A one-dimensional cluster A₂B₂ with contact forces

The real line holds two bosons A of mass 1 and two bosons B of mass 3. H = Σpᵢ²/2mᵢ + Σgᵢⱼδ(xᵢ − xⱼ) over six pairs (ħ = 1), where g(AA) = −1, g(AB) = −3 and g(BB) = 0. Is A₂B₂ stable, and where is the bottom E of its spectrum?

Decimal bounds, including those on the margin of stability, are rounded outwards (lower ones down, upper ones up). Percentages come from the printed bounds.

A pair of reduced mass μ has the cusp exp(−κ|x|), with κ = −μg: κ(AA) = 1 × 1/2 = 1/2, κ(AB) = 3 × 3/4 = 9/4 and κ(BB) = 0 × 3/2 = 0. So A₂ is bound at −½ × 1/2 × 1 = −1/4 and AB is bound at −½ × 9/4 × 3 = −27/8.

Hall–Post: the internal kinetic energy is the sum of the pairs' relative ones with weights (mᵢ + mⱼ)/8, and each weight divides that pair's energy. That gives E ≥ −(1/4)/(1/4) − 4 × (27/8)/(1/2) = −28.

Barta: E is at least the least Hψ/ψ of any positive ψ. The product ψ of the six cusps cancels every δ, and decays in each gap at the rate a = Σκ of the pairs spanning it. With vᵢ = −∂ᵢ ln ψ/mᵢ, the four orderings up to reflection have
ordering | a | v | Hψ/ψ = −Σ½mv² | probability
AABB | 5, 9, 9/2 | −5, −4, 3/2, 3/2 | −25/2 − 8 − 27/8 − 27/8 = −109/4 | 100/461
ABAB | 5, 5, 9/2 | −5, 0, 1/2, 3/2 | −25/2 − 1/8 − 27/8 = −16 | 180/461
ABBA | 5, 5, 5 | −5, 0, 0, 5 | −25/2 − 25/2 = −25 | 81/461
BAAB | 9/2, 5, 9/2 | −3/2, −1/2, 1/2, 3/2 | −27/8 − 1/8 − 1/8 − 27/8 = −7 | 100/461
The least value, in AABB, proves E ≥ −109/4 = −27.2500. The probabilities go as 1/Πa, halved for ABBA and BAAB with no separate mirror image, and averaging gives E ≤ −8330/461 ≤ −18.0694.

The v need not be a gradient. Squaring ∂ᵢ + mᵢvᵢ proves E ≥ −max Σ½mv² whenever the separation speeds of two neighbours, before and after their exchange, add up to at least −2g: 2 for AA, 6 for AB and 0 for BB. The optimum rounds to this, with v reversed and negated in mirror images.
ordering | v | Σ½mv²
AABB | −4.31, −3.31, 1.27, 1.27 | 19.6048
ABAB | −4.76, −0.8, 0.62, 2.19 | 19.67515
ABBA | −4.43, 0, 0, 4.43 | 19.6249
BAAB | −2.54, −0.5, 0.5, 2.54 | 19.6048
In ABAB, for instance, AB has 3.96 + 2.04 = 6 with BAAB, BA has 1.42 + 4.58 = 6 with AABB and AB has 1.57 + 4.43 = 6 with ABBA. Hence E ≥ −19.67515.

For an upper bound, let the rate in a gap depend freely on the two groups that it separates: a = 4.7 for A–AB₂, 5.6 for B–A₂B, 8.3 for A₂–B₂ and 6 for AB–AB.
ordering | probability, rounded to sum to 1 | v | Σ½mv² | contacts Σga
AABB | 0.2640 | −4.7, −3.6, 0.9, 28/15 | 23.97 | −4.7 − 24.9 = −29.6
ABAB | 0.3652 | −4.7, −13/30, 0.4, 28/15 | 16.63 | −14.1 − 18 − 16.8 = −48.9
ABBA | 0.2176 | −4.7, −13/30, 13/30, 4.7 | 22.65 | −14.1 − 14.1 = −28.2
BAAB | 0.1532 | −28/15, −0.4, 0.4, 28/15 | 10.61 | −16.8 − 6 − 16.8 = −39.6
The unrounded entries give E ≤ −18.9196, and sums of 3, 8 and 24 such functions, with identical particles told apart and then symmetrized, give −19.0587, −19.1385 and −19.1645 (0.98 s).

Against E ≤ −19.1645, relative gaps are 46% for Hall–Post, 42% for Barta and 2.4% for the unrounded v, whose bound is −19.6333 (8 ms). Uncertified, the optimum's multipliers (and the trial state) give probability 0.334 (0.364) to ABAB, 0.314 (0.283) to AABB and 0.247 (0.223) to ABBA, the trial state's three likeliest orderings, while ⟨δ⟩ is 2.20 (2.17) for AA, 3.09 (3.01) for AB and 2.29 (2.65) for BB.

The same bound on the fragments gives thresholds of at least −8.1911 for B + A₂B, at least −8.1255 for A + AB₂, −27/4 for AB + AB and −1/4 for A₂ + B₂. So A₂B₂ is stable, by at least 10.9734, or about 57% of |E|.